Which solvable potential comes closest to the Deutsch potential in five dimensions?

In the continuum in five dimensions, H = −½∇² + V(r) in atomic units, with V(r) = −(1 − e^(−r))/r. With n radial nodes, bound the levels (n = 0, ℓ = 0), (n = 1, ℓ = 0), (n = 1, ℓ = 1) and (n = 2, ℓ = 0) by pointwise comparison with solvable potentials. Errors, in brackets, are relative to the binding energy.

Bounds are rounded outwards (lower ones down, upper ones up). Errors and the gap come from the printed numbers.

Let U be V plus the centrifugal term. If U − W ≥ c everywhere, min–max puts each level above c plus W's level, and U − W ≤ c puts it below. Each c is proved in interval arithmetic, for rounded parameters. Only some of the forms tried are listed. On each side the last is the best, leaving aside any that barely improves on a simpler one. Errors are measured from the middle of the node count's interval.

For n = 0, ℓ = 0, U = −(1 − e^(−r))/r + 1/r², and a validated node count gives −0.11335 < E < −0.11334.
- The Coulomb form, W = ½[s(s − 1)/r² − b/r], has the level ½[−b²/(2n + 2s)²]. With s = 2 and b = 1.86: W = 1/r² − 0.93/r and U − W ≥ −0.01313, tightest at r ≈ 4.3. Adding ½[−(1.86/4)²] ≈ −0.10811 gives E ≥ −0.1213 (7.0%).
- The Pöschl–Teller form, W = ½[α²s(s − 1)/sinh²(αr) − α²b(b + 1) sech²(αr)], has the level ½[−α²(b − s − 2n)²] if b > s + 2n. With α = 0.23, s = 1.59 and b = 2.64: W = 0.024812745/sinh²(0.23r) − 0.25417392 sech²(0.23r) and U − W ≥ −0.08917, tightest at r ≈ 2.4 and 6.7. Adding ½[−(0.23·1.05)²] ≈ −0.02916 gives E ≥ −0.1184 (4.5%).
- From below, the search found no gain from moving s away from 2 in the Coulomb form.
- The oscillator form, W = ½[s(s − 1)/r² + b²r²], has the level ½[b(4n + 2s + 1)]. With s = 2 and b = 0.0624: W = 1/r² + 0.00194688r² and U − W ≤ −0.2357, tightest at r ≈ 6.3. Adding ½[0.0624·5] ≈ 0.1560 gives E ≤ −0.079 (30%).
- Pöschl–Teller, with α = 0.15, s = 2 and b = 4.87: W = 0.0225/sinh²(0.15r) − 0.321602625 sech²(0.15r) and U − W ≤ 0.0001, tightest at r ≈ 5.1 and ∞. Adding ½[−(0.15·2.87)²] ≈ −0.0927 gives E ≤ −0.092 (19%).
- Kratzer, with s = 2.34 and b = 2.35: W = 1.5678/r² − 1.175/r and U − W ≤ 0.01394, tightest at r ≈ 1.7 and 5.8. Adding ½[−(2.35/4.68)²] ≈ −0.12607 gives E ≤ −0.1121 (1.1%).
- From above, the search found no gain from moving s away from 2 in the oscillator form.
The gap is 5.6%. This is how far the two best curves lie from U:
r | 1.9 | 3.3 | 5.3 | 8.1 | 12
probability inside r | 2% | 15% | 50% | 85% | 98%
Pöschl–Teller, below | 0.00782 | 0.00338 | 0.00173 | 0.00183 | 0.01642
Kratzer, above | 0.00040 | 0.00187 | 0.00019 | 0.00095 | 0.00330

For n = 1, ℓ = 0, U = −(1 − e^(−r))/r + 1/r², and a validated node count gives −0.05200 < E < −0.05199.
- Pöschl–Teller, with α = 0.14, s = 1.31 and b = 4.18: W = 0.00397978/sinh²(0.14r) − 0.21219352 sech²(0.14r) and U − W ≥ −0.05048, tightest at r ≈ 2.6 and 14. Adding ½[−(0.14·0.87)²] ≈ −0.00742 gives E ≥ −0.0579 (11%).
- Coulomb, with s = 2 and b = 2: W = 1/r² − 1/r and U − W ≥ 0, tightest at r = ∞. Adding ½[−(2/6)²] ≈ −0.05556 gives E ≥ −0.0556 (6.9%).
- Oscillator, with s = 2 and b = 0.0108: W = 1/r² + 0.00005832r² and U − W ≤ −0.07328, tightest at r ≈ 21. Adding ½[0.0108·9] ≈ 0.04860 gives E ≤ −0.0246 (53%).
- Pöschl–Teller, with α = 0.053, s = 2 and b = 8.64: W = 0.002809/sinh²(0.053r) − 0.1169802432 sech²(0.053r) and U − W ≤ 0.00003, tightest at r ≈ 15 and ∞. Adding ½[−(0.053·4.64)²] ≈ −0.03024 gives E ≤ −0.0302 (42%).
- Kratzer, with s = 2.28 and b = 2.17: W = 1.4592/r² − 1.085/r and U − W ≤ 0.00394, tightest at r ≈ 11. Adding ½[−(2.17/6.56)²] ≈ −0.05471 gives E ≤ −0.0507 (2.5%).

For n = 1, ℓ = 1, U = −(1 − e^(−r))/r + 3/r², and a validated node count gives −0.031031 < E < −0.031030.
- Pöschl–Teller, with α = 0.078, s = 1.86 and b = 5.07: W = 0.0048659832/sinh²(0.078r) − 0.0936172458 sech²(0.078r) and U − W ≥ −0.02859, tightest at r ≈ 5.3 and 22. Adding ½[−(0.078·1.21)²] ≈ −0.00445 gives E ≥ −0.0331 (6.7%).
- Coulomb, with s = 3 and b = 2: W = 3/r² − 1/r and U − W ≥ 0, tightest at r = ∞. Adding ½[−(2/8)²] ≈ −0.031250 gives E ≥ −0.03125 (0.71%).
- Oscillator, with s = 3 and b = 0.00592: W = 3/r² + 0.0000175232r² and U − W ≤ −0.04908, tightest at r ≈ 31. Adding ½[0.00592·11] ≈ 0.03256 gives E ≤ −0.0165 (47%).
- Pöschl–Teller, with α = 0.035, s = 3 and b = 10.7: W = 0.003675/sinh²(0.035r) − 0.076678875 sech²(0.035r) and U − W ≤ 0.00023, tightest at r ≈ 22 and ∞. Adding ½[−(0.035·5.7)²] ≈ −0.01990 gives E ≤ −0.0196 (37%).
- Kratzer, with s = 3.17 and b = 2.11: W = 3.43945/r² − 1.055/r and U − W ≤ 0.001721, tightest at r ≈ 16. Adding ½[−(2.11/8.34)²] ≈ −0.032004 gives E ≤ −0.03028 (2.4%).

For n = 2, ℓ = 0, U = −(1 − e^(−r))/r + 1/r², and a validated node count gives −0.029722 < E < −0.029721.
- Pöschl–Teller, with α = 0.099, s = 1.15 and b = 5.91: W = 0.00084533625/sinh²(0.099r) − 0.20012710905 sech²(0.099r) and U − W ≥ −0.03343, tightest at r ≈ 2.7 and 22. Adding ½[−(0.099·0.76)²] ≈ −0.00283 gives E ≥ −0.0363 (22%).
- Coulomb, with s = 2 and b = 2: W = 1/r² − 1/r and U − W ≥ 0, tightest at r = ∞. Adding ½[−(2/8)²] ≈ −0.03125 gives E ≥ −0.0313 (5.3%).
- Oscillator, with s = 2 and b = 0.0036: W = 1/r² + 0.00000648r² and U − W ≤ −0.03523, tightest at r ≈ 43. Adding ½[0.0036·13] ≈ 0.02340 gives E ≤ −0.0118 (60%).
- Pöschl–Teller, with α = 0.026, s = 2 and b = 12.6: W = 0.000676/sinh²(0.026r) − 0.05791968 sech²(0.026r) and U − W ≤ 0.00012, tightest at r ≈ 30 and ∞. Adding ½[−(0.026·6.6)²] ≈ −0.01472 gives E ≤ −0.0146 (51%).
- Kratzer, with s = 2.26 and b = 2.1: W = 1.4238/r² − 1.05/r and U − W ≤ 0.001475, tightest at r ≈ 17. Adding ½[−(2.1/8.52)²] ≈ −0.030376 gives E ≤ −0.02890 (2.8%).

By these comparisons, the step from (n = 1, ℓ = 1) up to (n = 2, ℓ = 0) is between −0.0011 and 0.0024, which leaves their order open.